Building the Kantorovich potential of five electrons on 9 sites of a triangular lattice

A finite lattice model has five electrons, at most two per site. Along two unit vectors at 60°, the sites are A (2,0), B (1,1), C (2,1), D (0,2), E (1,2), F (2,2), G (0,3), H (1,3), J (1,4):

    A
   B C
  D E F
   G H
      J

The gate-screened pair energy 100(1/r − 1/√(r² + 4)) is rounded to w = 55, 20, 15, 8, 6, 3 at squared distances r² = 1, 3, 4, 7, 9, 13. A pair on one site has w = 110. The mean occupations are ρ = A 0.15, B 0.55, C 0.65, D 0.5, E 1.15, F 0.7, G 0.55, H 0.65, J 0.1. A plan is a mixture of configurations (lists of occupied sites) with these means, and V is the least mean repulsion of any plan. No quantum state with these occupations has less.

The pair energies are
    A   B   C   D   E   F   G   H   J
A 110  55  55  15  20  15   8   8   3
B     110  55  55  55  20  20  15   6
C         110  20  55  55  15  20   8
D             110  55  15  55  20   8
E                 110  55  55  55  15
F                     110  20  55  20
G                         110  55  20
H                             110  55
J                                 110

Given any potential u on the sites, call a configuration's repulsion minus its sum of u its net energy. If c is the lowest of the 882 net energies, averaging gives V ≥ c + Σ u_i ρ_i. Start from the Fermi–Amaldi potential, 4/5 of Σ_j w_ij ρ_j, rounded: u = A 107, B 184, C 195, D 175, E 263, F 196, G 180, H 193, J 82. The lowest is ADEFH, with c = 313 − 107 − 175 − 263 − 196 − 193 = −621, so V ≥ −621 + 1003.8 = 382.8.

If every lowest configuration has at most k electrons in a set S, but ρ(S) > k, raising u on S by δ gains δ(ρ(S) − k), until a fuller configuration ties. Each step scans many sets for an S with a large gain. It lists the configurations that are lowest, then one that ties with them soonest and its present net energy.
1. S = E has ρ = 1.15 but gets 1 from ADEFH. AEEFG has 2 there, at 413 − 107 − 263 − 263 − 196 − 180 = −596, so δ = 25. Now u = (107, 184, 195, 175, 288, 196, 180, 193, 82), c = −646, V ≥ 386.55.
2. S = BCDEGH has ρ = 4.05 but gets 3 from ADEFH, AEEFG. BCEGH has 5 there, at 400 − 184 − 195 − 288 − 180 − 193 = −640, so δ = 6/2 = 3. Now u = (107, 187, 198, 178, 291, 196, 183, 196, 82), c = −655, V ≥ 389.7.
3. S = BDEFGH has ρ = 4.1 but gets 4 from ADEFH, AEEFG, BCEGH. BDEFH has 5 there, at 400 − 187 − 178 − 291 − 196 − 196 = −648, so δ = 7. Now u = (107, 194, 198, 185, 298, 203, 190, 203, 82), c = −683, V ≥ 390.4.
4. S = CDFGJ has ρ = 2.5 but gets 2 from ADEFH, AEEFG, BCEGH, BDEFH, BEEFG, BEFGH. CDEFH has 3 there, at 405 − 198 − 185 − 298 − 203 − 203 = −682, so δ = 1. Now u = (107, 194, 199, 186, 298, 204, 191, 203, 83), c = −685, V ≥ 390.9.
5. S = ABCDFG has ρ = 3.1 but gets 3 from ADEFH, AEEFG, BCEGH, BDEFH, BEEFG, BEFGH, CDEFH. BCEFG has 4 there, at 405 − 194 − 199 − 298 − 204 − 191 = −681, so δ = 4. Now u = (111, 198, 203, 190, 298, 208, 195, 203, 83), c = −697, V ≥ 391.3.
6. S = ABCDEJ has ρ = 3.1 but gets at most 3 from ADEFH, AEEFG, BCEFG, BCEGH, BDEFH, BEEFG, BEFGH, CDEFH. CDEEH has 4 there, at 500 − 203 − 190 − 298 − 298 − 203 = −692, so δ = 5. Now u = (116, 203, 208, 195, 303, 208, 195, 203, 88), c = −712, V ≥ 391.8.
7. S = DG has ρ = 1.05 but gets 1 from ADEFH, AEEFG, BCEFG, BCEGH, BDEFH, BEEFG, CDEEH, CDEFH. CDEFG has 2 there, at 400 − 208 − 195 − 303 − 208 − 195 = −709, so δ = 3. Now u = (116, 203, 208, 198, 303, 208, 198, 203, 88), c = −715, V ≥ 391.95.
8. S = J has ρ = 0.1 but gets none from ADEFH, AEEFG, BCEFG, BCEGH, BDEFH, BEEFG, CDEEH, CDEFG, CDEFH. BEFGJ has 1 there, at 286 − 203 − 303 − 208 − 198 − 88 = −714, so δ = 1. Now u = (116, 203, 208, 198, 303, 208, 198, 203, 89), c = −715, V ≥ 392.05.

The lowest configurations can now be mixed into ρ, and such a plan attains the bound:
probability | configuration | repulsion | sum of u
0.2 | BCEGH | 55 + 55 + 20 + 15 + 55 + 15 + 20 + 55 + 55 + 55 = 400 | 1115
0.15 | BCEFG | 55 + 55 + 20 + 20 + 55 + 55 + 15 + 55 + 55 + 20 = 405 | 1120
0.15 | CDEFH | 20 + 55 + 55 + 20 + 55 + 15 + 20 + 55 + 55 + 55 = 405 | 1120
0.1 | ADEFH | 15 + 20 + 15 + 8 + 55 + 15 + 20 + 55 + 55 + 55 = 313 | 1028
0.1 | BDEFH | 55 + 55 + 20 + 15 + 55 + 15 + 20 + 55 + 55 + 55 = 400 | 1115
0.1 | BEFGJ | 55 + 20 + 20 + 6 + 55 + 55 + 15 + 20 + 20 + 20 = 286 | 1001
0.1 | CDEEH | 20 + 55 + 55 + 20 + 55 + 55 + 20 + 110 + 55 + 55 = 500 | 1215
0.05 | AEEFG | 20 + 20 + 15 + 8 + 110 + 55 + 55 + 55 + 55 + 20 = 413 | 1128
0.05 | CDEFG | 20 + 55 + 55 + 15 + 55 + 15 + 55 + 55 + 55 + 20 = 400 | 1115
Hence V = 0.2·400 + 0.15·405 + 0.15·405 + 0.1·313 + 0.1·400 + 0.1·286 + 0.1·500 + 0.05·413 + 0.05·400 = 392.05, which is 235.71 below the mean field, ½Σ_ij w_ij ρ_i ρ_j = 627.76. Relative to that 235.71, the gap was 3.9% initially, 1.0% after step 2, 0.49% after step 4, 0.11% after step 6 and 0.042% after step 7.

Since c doesn't depend on ρ, the same u is a tangent bound for every other density:
charge moved | tangent bound | exact | an optimal plan
0.05 from J to F | 392.05 + 0.05·119 = 398 | 398 | 0.2 BCEGH + 0.2 CDEFH + 0.15 BCEFG + 0.15 BDEFH + 0.1 AEEFG + 0.05 ADEFH + 0.05 BEFGJ + 0.05 CDEEH + 0.05 CDEFG
0.15 from C to F | 392.05 + 0.15·0 = 392.05 | 392.3 | 0.25 CDEFH + 0.2 BDEFH + 0.15 AEEFG + 0.15 BCEGH + 0.1 BEFGJ + 0.05 BCEFG + 0.05 BEFGH + 0.05 CDEFG
0.4 from D to H | 392.05 + 0.4·5 = 394.05 | 414.75 | 0.2 BEFGH + 0.15 AEEFH + 0.15 BCEGH + 0.1 BCFGH + 0.1 CDEFH + 0.1 CEEHJ + 0.1 CEFGH + 0.05 BCEFH + 0.05 BCEHH
0.6 from C to G | 392.05 − 0.6·10 = 386.05 | 413.25 | 0.25 BEFGH + 0.2 DEFGH + 0.15 ADEGH + 0.15 BEFGG + 0.1 BEEGJ + 0.05 BDEFG + 0.05 CDEGH + 0.05 DEEFG